Is there a complete gap above band 1 of a rhombohedral lattice with space group R3?

An atom in the infinite continuum has H = −∇² + V with

V = 0.8 [cos(x + z) + cos(y − z) + cos(x − y − z)] − 0.8 [sin(2x − y) − sin(x − 2y) − sin(x + y)] + 0.6 [sin(x − 2z) − sin(y + 2z) − sin(x − y + 2z)].

The coordinates are the phases bᵢ·r of the conventional cell's reciprocal basis, so ∇² = ∂x² + ∂x∂y + ∂y² + 0.75∂z², with energies in units of ħ²b₁²/2m. Reciprocal vectors G = (h, j, l) have integer entries with j + l − h divisible by 3, and |G|² = h² + hj + j² + 0.75l². Bound Δ = min E₂(k) − max E₁(k), over the whole Brillouin zone of the primitive cell. Γ is the point k = 0.

Bounds are rounded outwards (lower ones down, upper ones up), and squared distances are rounded up. Percentages and bounds on Δ come from the printed numbers, unless marked “before rounding” or “by slope”.

Term by term V ≥ −(0.8×3 + 0.8×3 + 0.6×3) = −6.6, and subdividing the cell proves V ≥ v = −3.66. Treated as separate oscillators (uncertified), the wells give Δ ≈ 1.5.

well at (in units of π) | per primitive cell | V | curvatures κ | quanta √(2κ) | lowest level
(0, 0, 1.19) | 1 | −3.66 | 1.83, 1.83, 6.50 | 1.91, 1.91, 3.61 | 0.06
(0, 0, 0.35) | 1 | −0.37 | 0.183, 0.183, 3.53 | 0.605, 0.605, 2.66 | 1.57

Symmetry and time reversal leave 1/6 of the zone, a polyhedron with corners (1, −1/2, 1/6), (1, −1/2, −1/6), (1/2, 1/2, 1/6), (1/2, 1/2, −1/6), (1, 0, −1/6), (0, 0, 7/6), (0, 0, −7/6) and (1, 0, −1/2), where |k|² ≤ 19/16. Plane waves up to a cutoff give upper bounds. On the rest H(k) ≥ d(G) = (|G| − |k|max)² − 3.66. If every d exceeds 0.6, subtracting Σ V|G⟩⟨G|V/(d − 0.6) over them (Schur) gives a lower matrix, whose levels below 0.6 are lower bounds at every k. Where a coarse search puts the edges, the two matrices give:

G² up to | waves | least d | E₁ at (1, 0, −1/2) | E₂ at (1, 0, −1/6)
4.75 | 25 | (√6.75 − 1.09)² − 3.66 ≈ −1.4 | ≤ −0.276, no lower bound | ≤ 0.062, no lower bound
10 | 75 | (√12 − 1.09)² − 3.66 ≈ 2.0 | [−0.558, −0.454] | [−0.187, −0.088]
16.75 | 135 | (√18.75 − 1.09)² − 3.66 ≈ 6.8 | [−0.4812, −0.4767] | [−0.1098, −0.1063]
28 | 287 | (√28.75 − 1.09)² − 3.66 ≈ 14.6 | [−0.478893, −0.478839] | [−0.108076, −0.108056]

With 287 waves, the symmetry points and corners show that Δ ≤ −0.108 + 0.479 = 0.371:

k | levels for V = 0 | E₁ | E₂
Γ | 0, 7/4 (×6) | [−0.893, −0.892] | [0.525, 0.526]
(1/2, 0, 1/2) | 7/16 (×2) | [−0.749, −0.748] | [−0.074, −0.073]
(1/2, 1/2, 0) | 3/4 (×2) | [−0.619, −0.618] | [−0.094, −0.093]
(1, 0, −1/2) | 19/16 (×6) | [−0.479, −0.478] | [0.027, 0.028]
(1, −1/2, 1/6) | 37/48 (×3) | [−0.626, −0.625] | [−0.087, −0.086]
(1, 0, −1/6) | 49/48 (×4) | [−0.525, −0.524] | [−0.109, −0.108]

In between, use that H(k) − |k|² is affine in k. Cut the domain into six cells and freeze the lowest state of each centre. Its energy is at least E₁ and convex in k, so the corners prove E₁ ≤ 0.313:

corners | top Ritz value there
(1, −1/2, 1/6), (1/2, 1/2, −1/6), (0, 0, −7/6), (1, 0, −1/2) | −0.185, −0.346, −0.044, −0.266
(1, −1/2, 1/6), (1/2, 1/2, 1/6), (0, 0, 7/6), (0, 0, −7/6) | −0.321, −0.321, 0.099, 0.313
(1, −1/2, 1/6), (1/2, 1/2, 1/6), (1/2, 1/2, −1/6), (0, 0, −7/6) | −0.200, −0.360, −0.440, 0.087
(1, −1/2, 1/6), (1/2, 1/2, 1/6), (1/2, 1/2, −1/6), (1, 0, −1/2) | −0.298, −0.519, −0.487, −0.250
(1, −1/2, 1/6), (1/2, 1/2, 1/6), (1, 0, −1/6), (1, 0, −1/2) | −0.418, −0.418, −0.488, −0.268
(1, −1/2, 1/6), (1, −1/2, −1/6), (0, 0, −7/6), (1, 0, −1/2) | −0.319, −0.518, −0.001, −0.253

For E₂, cut the domain afresh, and in each cell add to the lower matrix a large multiple of the projector on the centre's lowest state. That has rank one, so the least eigenvalue μ is still at most E₂. For any point c, μ − |k − c|² is concave in k, so its least value at the corners bounds the whole cell. With rounded entries this gives E₂ ≥ −1.142:

corners | μ there | c | squared distance to c | least difference
(1, −1/2, 1/6), (1/2, 1/2, −1/6), (0, 0, −7/6), (1, 0, −1/2) | −0.197, −0.206, −0.138, −0.115 | (0.49, −0.15, −0.47) | 0.509, 0.499, 0.554, 0.360 | −0.706
(1, −1/2, 1/6), (1/2, 1/2, 1/6), (0, 0, 7/6), (0, 0, −7/6) | −0.261, −0.260, −0.121, −0.113 | (0, 0, 0) | 0.771, 0.771, 1.021, 1.021 | −1.142
(1, −1/2, 1/6), (1/2, 1/2, 1/6), (1/2, 1/2, −1/6), (0, 0, −7/6) | −0.241, −0.211, −0.202, −0.131 | (0.44, −0.02, −0.4) | 0.517, 0.547, 0.347, 0.627 | −0.758
(1, −1/2, 1/6), (1/2, 1/2, 1/6), (1/2, 1/2, −1/6), (1, 0, −1/2) | −0.174, −0.111, −0.108, −0.040 | (0.77, −0.04, 0.01) | 0.178, 0.238, 0.243, 0.259 | −0.352
(1, −1/2, 1/6), (1/2, 1/2, 1/6), (1, 0, −1/6), (1, 0, −1/2) | −0.124, −0.123, −0.127, −0.004 | (0.78, 0, 0.09) | 0.193, 0.193, 0.098, 0.310 | −0.317
(1, −1/2, 1/6), (1, −1/2, −1/6), (0, 0, −7/6), (1, 0, −1/2) | −0.139, −0.139, −0.163, −0.125 | (0.49, −0.25, −0.51) | 0.539, 0.284, 0.504, 0.451 | −0.678

Conversely, E₁ ≥ −0.478893 at (1, 0, −1/2) and E₂ ≤ −0.122857 at about (0.002, −0.001, 1.017), found by the bisection below, so Δ ≤ 0.356036. The slack is the distance to that, as a share of its size. Now bisect the worst cell repeatedly, each half keeping its parent's bound if that is better. Here the corner values and distances aren't rounded. For comparison, the last column uses only that √(E + 3.66) has slope at most 1 in k, with at least as many cells.

cells | max E₁ ≤ | min E₂ ≥ | Δ ≥ | slack | time | Δ ≥, by slope
6 + 6 | 0.313 | −1.138 | −1.451 | 508% | 0.9 s | −7.382
8 + 8 | 0.026 | −0.757 | −0.783 | 320% | 1.4 s | −6.135
40 + 40 | −0.288 | −0.317 | −0.029 | 108% | 12 s | −2.860
200 + 200 | −0.470 | −0.148 | 0.322 | 9.6% | 58 s | −1.365
800 + 800 | −0.478839 | −0.122882 | 0.355957 | 0.022% | 210 s | −0.620

So 0.355957 ≤ Δ ≤ 0.356036, and the gap is complete. Before rounding, the cutoff's uncertainty in the two levels behind the upper bound makes up 93% of this interval. Discarding the cells whose bounds rule them out puts the maximum within 0.083 of (1, 0, −1/2) and the minimum within 0.12 of (0.002, −0.001, 1.017), up to symmetry, so the gap is indirect. The symmetry points and corners alone overestimate Δ by at least −0.109 + 0.478 − 0.3561 = 0.0129. The oscillator estimate is about 4.2 times the gap.

The same proof at other depths gives:

V scaled by | max E₁ | min E₂ | Δ
0.25 | [0.893, 0.901] | [0.467, 0.476] | [−0.434, −0.417]
0.5 | [0.486, 0.492] | [0.383, 0.392] | [−0.109, −0.094]
0.75 | [0.023, 0.029] | [0.166, 0.201] | [0.137, 0.178]
1 | [−0.478893, −0.478839] | [−0.122882, −0.122857] | [0.355957, 0.356036]

The gap opens between 0.5 and 0.75 times this depth.